The Neumann gap of a polyomino of 19 squares

· · A B C D · ·
· E F · G · · ·
· · · · H I J K
L M N O P Q R ·
· · · S · · · ·

With ∂ψ/∂n = 0 on the boundary of these 19 unit squares, the continuum −∇² has λ₁ = 0. Bound λ₂. How good are the upper bounds from its area and moments?

Bounds are rounded outwards (lower ones down, upper ones up). Widths and ratios come from the printed bounds.

Let m be the mean of ψ on a square. Over adjacent pairs, Σ(m − m′)² ≤ ∫|∇ψ|², and the variance within the squares is at most ∫|∇ψ|²/π². Adding the variances between and within them gives 1/λ₂ ≤ 1/a + 1/π², where a is the gap of the squares' graph Laplacian.

Dropping PQ and QR leaves a tree. Join every pair of squares by its path. By Cauchy–Schwarz, 19/a is at most the largest total length of the paths through one link.

link | smaller side | sizes | each side's summed distances to it | total length
GH | ABCDEFG | 7, 12 | 17, 29 | 7×12 + 12×17 + 7×29 = 491
CG | ABCDEF | 6, 13 | 11, 41 | 6×13 + 13×11 + 6×41 = 467
HP | LMNOPS | 6, 13 | 12, 35 | 6×13 + 13×12 + 6×35 = 444
OP | LMNOS | 5, 14 | 7, 48 | 5×14 + 14×7 + 5×48 = 408
BC | ABEF | 4, 15 | 6, 55 | 4×15 + 15×6 + 4×55 = 370
HI | IJKQR | 5, 14 | 6, 42 | 5×14 + 14×6 + 5×42 = 364
AB | AEF | 3, 16 | 3, 70 | 3×16 + 16×3 + 3×70 = 306
NO | LMN | 3, 16 | 3, 63 | 3×16 + 16×3 + 3×63 = 285
IJ | JKR | 3, 16 | 2, 57 | 3×16 + 16×2 + 3×57 = 251
AF | EF | 2, 17 | 1, 86 | 2×17 + 17×1 + 2×86 = 223
MN | LM | 2, 17 | 1, 79 | 2×17 + 17×1 + 2×79 = 209
EF | E | 1, 18 | 0, 103 | 18 + 103 = 121
LM | L | 1, 18 | 0, 96 | 18 + 96 = 114
JK | K | 1, 18 | 0, 74 | 18 + 74 = 92
JR | R | 1, 18 | 0, 74 | 18 + 74 = 92
OS | S | 1, 18 | 0, 68 | 18 + 68 = 86
CD | D | 1, 18 | 0, 64 | 18 + 64 = 82
IQ | Q | 1, 18 | 0, 61 | 18 + 61 = 79

So a ≥ 19/491 and λ₂ ≥ 0.0385. The full Laplacian has the diagonal (2, 2, 3, 1, 1, 2, 2, 3, 3, 3, 1, 1, 2, 2, 3, 3, 3, 2, 1). With 0.0618 taken off it, the pivots are 1.94, 1.42, 2.24, 0.491, 0.938, 0.057, −0.616, 4.56, 2.72, 2.57, 0.549, 0.938, 0.872, 0.792, 1.68, 2.10, 1.90, 0.422, 0.0011. Only G's is negative, so a > 0.0618 and λ₂ ≥ 0.0614. From above, try a bilinear ψ with these corner values:

  ·   ·  21  18  14  11  11   ·   ·
  ·  24  23  20  11   9  11   ·   ·
  ·  24  23  23   2   0  −4  −5  −5
−21 −20 −17 −13  −7  −5  −5  −5  −5
−21 −20 −17 −13 −10  −6  −5  −5   ·
  ·   ·   · −12 −12   ·   ·   ·   ·

Summed from A to S, ∫|∇ψ|² = (78 + 280 + 76 + 16 + 6 + 36 + 510 + 310 + 94 + 4 + 0 + 6 + 54 + 96 + 144 + 82 + 4 + 0 + 24)/6 = 910/3, ∫ψ² = (15168 + 9064 + 4594 + 3976 + 19884 + 17838 + 1344 + 376 + 484 + 814 + 900 + 15132 + 12348 + 8148 + 4230 + 1804 + 994 + 900 + 4980)/36 = 61489/18 and ∫ψ = −1/4. Without its mean, ψ gives λ₂ ≤ 0.0888. On triangles of diameter h, Crouzeix–Raviart elements with Liu's correction, and conforming linear ones, give these lower and upper bounds:

h | edges | lower | upper | width/upper | time
1 | 132 | 0.0688 | 0.0897 | 23% | 10 ms
1/2 | 492 | 0.0741 | 0.0825 | 10% | 30 ms
1/4 | 1896 | 0.0764 | 0.0799 | 4.4% | 50 ms
1/8 | 7440 | 0.0774 | 0.0788 | 1.8% | 0.3 s (also bounding λ₃ to λ₆)

From the picture's lower left corner, the centroid is (153/38, 99/38), the variances of x and y are 15121/4332 and 7153/4332, and their covariance is 18/361. So x, less its mean, gives λ₂ ≤ 0.287, which is 3.6 times the table's 0.0788. The disc of equal area (Szegő–Weinberger) gives 1.8412²π/19 ≤ 0.561, or 7.1 times.